Two unequal rooms joined by one door

The hard box 0 < x < 4, 0 < y < 4 has a thin hard wall at x = 3, open for 0 < y < 2. Bound the lowest levels of the continuum −∇².

Bounds, including those on the lowest level's shift, are rounded outwards (lower ones down, upper ones up). Gaps, percentages and the shift come from the printed numbers.

Without the wall, the first levels are π²/8 = 1.234 and 5π²/16 = 3.084. With the door shut, the first is 25π²/144 = 1.71347. At energy E, the mode sin qy with q = mπ/4 has κ = √(q² − E), and with unit value at the wall and zero at both ends, its slope drops there by D = κ(coth 3κ + coth κ).

Weinstein's method lowers the levels by relaxing ψ = 0 on the wall to the single condition ∫gψ dy = 0. Take g = 6 on (2, 2.25) and 1 on (2.25, 4), so that G = ∫g sin qy dy = [6 cos(2q) − 5 cos(9q/4) − cos(4q)]/q. At E = 1.54:

m | κ | D | G | G²/D ≤
1 | 0.9608i | −2.952 | 2.515 | −2.142
2 | 0.9630 | 2.261 | −1.516 | 1.017
3 | 2.003 | 4.080 | −0.755 | 0.140
4 | 2.886 | 5.790 | 0.466 | 0.038
5 | 3.726 | 7.456 | 1.313 | 0.232
6 | 4.546 | 9.093 | −1.079 | 0.129
7 | 5.356 | 10.71 | −0.710 | 0.048
8 | 6.159 | 12.32 | 0.796 | 0.052
9 | 6.959 | 13.92 | 0.835 | 0.051
10 | 7.755 | 15.51 | −1.135 | 0.084

The later terms add at most 0.203, for a total of at most −0.148. A negative total means that the constraint removes the one level below E, so λ₁ ≥ 1.54. From above, let ψ solve −∇²ψ = Eψ in each room. Across the door it is piecewise linear, with 0 at the ends and 1 at 1 and 1 at 1.5. Its transform is F = [sin(q) + 2 sin(3q/2) − 2 sin(2q)]/q². At E = 1.59:

m | κ | D | F | F²D ≤
1 | 0.986484i | −4.7036 | 0.8995 | −3.805
2 | 0.9367 | 2.220 | 0.9784 | 2.126
3 | 1.9904 | 4.057 | 0.350 | 0.497
4 | 2.8774 | 5.773 | −0.203 | 0.238
5 | 3.719 | 7.442 | −0.2252 | 0.378
6 | 4.5406 | 9.082 | 0.019 | 0.004
7 | 5.351 | 10.70 | 0.104 | 0.116
9 | 6.955 | 13.910 | −0.06286 | 0.055
10 | 7.752 | 15.50 | −0.007 | 0.001
11 | 8.547 | 17.09 | 0.0465 | 0.037

The modes that the table skips have F = 0. The later terms add at most 0.060, for a total of at most −0.293. This has the sign of ∫|∇ψ|² − Eψ², so λ₁ ≤ 1.59. With several functions of each kind the sums become matrices, whose negative eigenvalues count the levels. The first row below starts afresh, with a constant g on each piece of wall and a single hat function in each door, and later rows subdivide these, most finely near the wall's tips.

functions g, ψ | λ₁ | λ₂ | λ₃ | λ₄ | λ₁'s gap/shift | time
1, 1 | 1.49 to 1.61 | 3.08 to 3.28 | 3.94 to 4.27 | 5.701 to 5.769 | 81% | 0.1 s
4, 3 | 1.558 to 1.574 | 3.201 to 3.236 | 4.111 to 4.164 | 5.722 to 5.767 | 11% | 0.1 s
7, 6 | 1.5636 to 1.5676 | 3.210 to 3.219 | 4.129 to 4.143 | 5.728 to 5.734 | 2.7% | 0.1 s
14, 13 | 1.56531 to 1.56568 | 3.213 to 3.215 | 4.134 to 4.136 | 5.728 to 5.730 | 0.25% | 0.2 s

The shift of λ₁ from the shut room is 0.1477 to 0.1482, and the table divides by the first. That is 31% of what removing the wall would give, with 50% of it open.